Certified bond orders and charges of a 10-site piece of the triangular lattice in the Hubbard model

The sites, with one orbital each, lie on a triangular grid:

   1   2   3
 4   5   6   7   8
   9          10

The 16 nearest-neighbour bonds are 1–2–3, 4–5–6–7–8, 1–4, 1–5, 2–5, 2–6, 3–6, 3–7, 4–9, 5–9, 7–10 and 8–10. The Hamiltonian is H = −Σ tᵢⱼhᵢⱼ + U Σ nᵢ↑nᵢ↓, where hᵢⱼ = Σσ (c†ᵢσ cⱼσ + h.c.) hops along a bond. The hopping tᵢⱼ is 0.3 on 5–9, and 1 on the other bonds, with U = 1.

Consider the lowest state of this finite lattice model with eight electrons and total spin S = Sᶻ = 0, or the equal mixture if there are several. We bound its expectation values of 12 local operators X, such as h₄₉, n₉, n₅↑n₅↓ and S₄·S₉. A bond's order is ⟨hᵢⱼ⟩/2.

Bounds are rounded outwards (lower ones down, upper ones up). Ratios and percentages come from the printed numbers.

The one-electron levels are −3.456, −2.307, −1.345, −0.319, 0.485, 0.735, 1, 1.401, 1.783 and 2.022, so eight free electrons close a shell below a gap of 0.804. Site by site, the frontier orbitals are (0.43, 0.25, −0.30, −0.25, 0.14, −0.19, −0.15, 0.22, −0.65, 0.22) at −0.319 and (0.39, 0.21, 0.52, 0.12, −0.52, −0.49, 0.03, −0.02, 0.07, −0.02) at 0.485. A Lanczos vector of spin 0 over 44,100 determinants shows that the lowest singlet has ⟨H⟩ ≤ −13.3512, against −13.2092 for the best determinant found, a correlation energy of 0.1420. So that singlet's ⟨X⟩ lies between the least and greatest values over all moments that obey its ceiling on ⟨H⟩, make ⟨A†B⟩ a positive semidefinite matrix, and have ⟨A†Z⟩ = 0 for Z = Σnᵢ − 8 and the total Sᶻ and S⁺. They are also invariant under spin rotations and the symmetry (8↔10). A and B run over 1, cᵢσ, nᵢ, nᵢ↑nᵢ↓, cᵢ↑cᵢ↓ and the spins Sᵢ and the families below, together with adjoints, spin-rotated images and i ↔ j.

level | added | moments | ⟨H⟩ ≥ | room under the ceiling | room/correlation energy | seconds for all X
1 | nᵢ↓cᵢ↑ on the 10 sites | 386 | −13.4834 | 0.1322 | 93% | 2.6
2 | Sᶻᵢcⱼ↑ + S⁻ᵢcⱼ↓ on the 16 bonds | 1120 | −13.3846 | 0.0334 | 24% | 23
3 | c†ᵢσ cⱼσ′ and cᵢσ cⱼσ′ on the 16 bonds | 1853 | −13.3807 | 0.0295 | 21% | 87
4 | stationarity conditions, ⟨[H, A†B]⟩ = 0, true of any eigenstate, for A and B of the form cᵢ↑ or nᵢ↓cᵢ↑ | 1932 | −13.3781 | 0.0269 | 19% | 95

Each end of each interval on ⟨X⟩ has its own verified certificate.

X | free electrons | level 1 | level 2 | level 3 | level 4 | symmetry-averaged trial state
h₁₂ | 0.954 | [0.49, 1.33] | [0.74, 1.17] | [0.766, 1.153] | [0.897, 1.027] | 0.971
h₁₄ | 0.649 | [0.19, 1.11] | [0.37, 0.83] | [0.389, 0.808] | [0.534, 0.664] | 0.587
h₁₅ | 1.249 | [0.72, 1.50] | [1.03, 1.40] | [1.054, 1.383] | [1.159, 1.282] | 1.247
h₄₉ | 1.628 | [1.10, 1.83] | [1.40, 1.75] | [1.423, 1.737] | [1.525, 1.654] | 1.615
h₅₉ | 0.170 | [−0.33, 0.75] | [−0.07, 0.49] | [−0.050, 0.465] | [0.119, 0.292] | 0.197
h₄₉ − h₅₉ | 1.458 | [0.52, 1.99] | [0.99, 1.74] | [1.026, 1.716] | [1.257, 1.509] | 1.418
n₅ | 0.605 | [0.42, 0.93] | [0.51, 0.76] | [0.525, 0.747] | [0.615, 0.665] | 0.631
n₉ | 1.178 | [0.68, 1.36] | [0.89, 1.24] | [0.907, 1.225] | [1.023, 1.107] | 1.073
n₅↑n₅↓ | 0.092 | [0.014, 0.204] | [0.045, 0.130] | [0.0476, 0.1265] | [0.0767, 0.0987] | 0.0837
n₉↑n₉↓ | 0.347 | [0.01, 0.42] | [0.12, 0.34] | [0.129, 0.330] | [0.189, 0.260] | 0.234
S₄·S₉ | −0.248 | [−0.60, 0.60] | [−0.396, −0.232] | [−0.390, −0.237] | [−0.340, −0.287] | −0.315
S₅·S₉ | −0.003 | [−0.57, 0.57] | [−0.080, 0.058] | [−0.055, 0.049] | [−0.045, 0.043] | 0.004

Level 1 proves that ⟨h₄₉⟩ > ⟨h₅₉⟩. Level 4 proves that the interaction lowers ⟨S₄·S₉⟩. Subtracting level 4's intervals of h₄₉ and h₅₉ would give [1.233, 1.535], 1.20 times as wide as bounding the difference itself. Stationarity narrows the intervals by 15% for S₅·S₉ up to 77% for n₅.

A worse trial state raises the ceiling. At level 3 the interval for h₅₉ then grows like this:

ceiling raised by | room | interval | width/√room
0 | 0.0295 | [−0.050, 0.465] | 3.0
0.03 | 0.0595 | [−0.161, 0.569] | 3.0
0.09 | 0.1195 | [−0.317, 0.711] | 3.0
0.4 | 0.4295 | [−0.791, 1.120] | 2.9

From the first row to the third, the width goes as the room to the power 0.49, near the ½ expected if the least energy at fixed ⟨X⟩ is quadratic in ⟨X⟩.